Sharing out the kinetic energy in Li₂H₄⁹⁺ as a piece of the body-centred cubic lattice

Nuclei 1–6, of charges 3, 1, 1, 1, 1, 3, are fixed at (0,1,2), (1,0,1), (2,1,0), (3,0,1), (4,1,0) and (5,2,1), in units of 0.5/√3. An electron in ℝ³, at distances r₁, …, r₆ from them, has H = −½Δ − 3/r₁ − 1/r₂ − 1/r₃ − 1/r₄ − 1/r₅ − 3/r₆ in atomic units. How well do fragments of fewer than 6 nuclei bound its ground energy E from below?

Bounds are rounded outwards (lower ones down, upper ones up). Gaps, and the percentages of them closed, come from the printed bounds.

The point group C₂ makes the sites within {1,6}, {2,5} and {3,4} equivalent. The distances are
site | to 1 | to 2 | to 3 | to 4 | to 5 | to 6
1 | 0 | 0.5 | 0.816 | 0.957 | 1.29 | 1.5
2 | 0.5 | 0 | 0.5 | 0.577 | 0.957 | 1.29
3 | 0.816 | 0.5 | 0 | 0.5 | 0.577 | 0.957

If H is an average of Hamiltonians with charges on fewer sites, E is at least the average of their ground energies, since H's ground state is a trial state for each of these fragments. If each fragment's weight is shared among its images under C₂, it's enough to match the total charges 6 on {1,6}, 2 on {2,5} and 2 on {3,4}. Single atoms do best with charge 10 each and the weights 3/5, 1/5 and 1/5, which gives E ≥ −50. For more sites, a search with linear programs picks weights, and charges in steps of 0.5. Beyond pairs it skips some sets of sites, favouring the most spread out. Pairs are certified in spheroidal coordinates, larger fragments by Birman–Schwinger.

With nearest-neighbour pairs:
−½Δ − 7/r₁ − 2/r₂ (sites 0.5 apart) ≥ −28.56, weight 2/7
−½Δ − 7/r₁ − 2.5/r₂ ≥ −29.60, weight 4/7
−½Δ − 7/r₃ − 7/r₄ (sites 0.5 apart) ≥ −41.49, weight 1/7
The charges add up: (2/7)(7) + (4/7)(7) = 6 on {1,6}; (2/7)(2) + (4/7)(2.5) = 2 on {2,5}; (1/7)(14) = 2 on {3,4}. So E ≥ −(2/7)(28.56) − (4/7)(29.60) − (1/7)(41.49) ≥ −31.01.

With all pairs:
−½Δ − 5/r₁ − 5/r₄ (sites 0.957 apart) ≥ −18.43, weight 2/5
−½Δ − 5/r₁ − 5/r₅ (sites 1.29 apart) ≥ −16.59, weight 2/5
−½Δ − 5/r₁ − 5/r₆ (sites 1.5 apart) ≥ −15.93, weight 1/5
The charges add up: (2/5)(5) + (2/5)(5) + (1/5)(10) = 6 on {1,6}; (2/5)(5) = 2 on {2,5}; (2/5)(5) = 2 on {3,4}. So E ≥ −(2/5)(18.43) − (2/5)(16.59) − (1/5)(15.93) ≥ −17.20.

With triples:
−½Δ − 3/r₁ − 2.5/r₂ − 4/r₅ (sites 0.5, 1.29, 0.957 apart) ≥ −13.89, weight 4/13
−½Δ − 3.5/r₁ − 2.5/r₃ − 3.5/r₆ (sites 0.816, 1.5, 0.957 apart) ≥ −12.38, weight 2/13
−½Δ − 3.5/r₁ − 3/r₃ − 3.5/r₆ ≥ −13.42, weight 1/13
−½Δ − 3.5/r₁ − 3/r₃ − 4/r₆ ≥ −14.26, weight 6/13
The charges add up: (4/13)(3) + (2/13)(7) + (1/13)(7) + (6/13)(7.5) = 6 on {1,6}; (4/13)(6.5) = 2 on {2,5}; (2/13)(2.5) + (1/13)(3) + (6/13)(3) = 2 on {3,4}. So E ≥ −(4/13)(13.89) − (2/13)(12.38) − (1/13)(13.42) − (6/13)(14.26) ≥ −13.80.

With quadruples:
−½Δ − 2.5/r₁ − 2.5/r₂ − 2/r₅ − 3/r₆ (sites 0.5, 1.29, 1.5, 0.957, 1.29, 0.5 apart) ≥ −13.07, weight 2/7
−½Δ − 2.5/r₁ − 2.5/r₂ − 2.5/r₅ − 2.5/r₆ ≥ −13.17, weight 1/7
−½Δ − 3/r₁ − 1.5/r₃ − 1.5/r₄ − 3/r₆ (sites 0.816, 0.957, 1.5, 0.5, 0.957, 0.816 apart) ≥ −11.25, weight 2/7
−½Δ − 3.5/r₁ − 2/r₃ − 2/r₄ − 3.5/r₆ ≥ −14.77, weight 2/7
The charges add up: (2/7)(5.5) + (1/7)(5) + (2/7)(6) + (2/7)(7) = 6 on {1,6}; (2/7)(4.5) + (1/7)(5) = 2 on {2,5}; (2/7)(3) + (2/7)(4) = 2 on {3,4}. So E ≥ −(2/7)(13.07) − (1/7)(13.17) − (2/7)(11.25) − (2/7)(14.77) ≥ −13.05.

All 6 nuclei together, with 10 Sturmian shells each, give −12.802 ≤ E ≤ −12.747 in 2.7 s. Gaps are measured from −12.747.
fragments | site sets tried | lower | gap/(−E) | previous gap closed | added time
atoms | 3 | −50 | 292% | – | –
nearest-neighbour pairs | 3 | −31.01 | 143% | 51% | 0.6 s
all pairs | 9 | −17.20 | 35% | 76% | 0.6 s
triples | 8 | −13.80 | 8.3% | 76% | 14 s
quadruples | 8 | −13.05 | 2.4% | 71% | 28 s

By weight, the chosen pairs are 1.20 apart, against 0.816 over all 15 pairs. Searching again without one pair and its equivalents takes −17.20 to −21.67 for {1,6}, −17.72 for {1,4} and −17.43 for {1,5}. The pair bound lets each fragment choose its own state, with these uncertified moments:
state | ⟨−½Δ⟩ | ⟨1/r⟩ at 1,6 | ⟨1/r⟩ at 2,5 | ⟨1/r⟩ at 3,4
{1,4}, charges 5, 5 | 11.0 | 2.94 | – | 2.94
{1,5}, charges 5, 5 | 11.7 | 2.83 | 2.83 | –
{1,6}, charges 5, 5 | 12.0 | 2.80 | – | –
all 6 | 4.0 | 1.63 | 1.72 | 1.78
On average they pay 11.5 of kinetic energy for 28.7 of attraction, where the real state pays 4.0 for 16.7.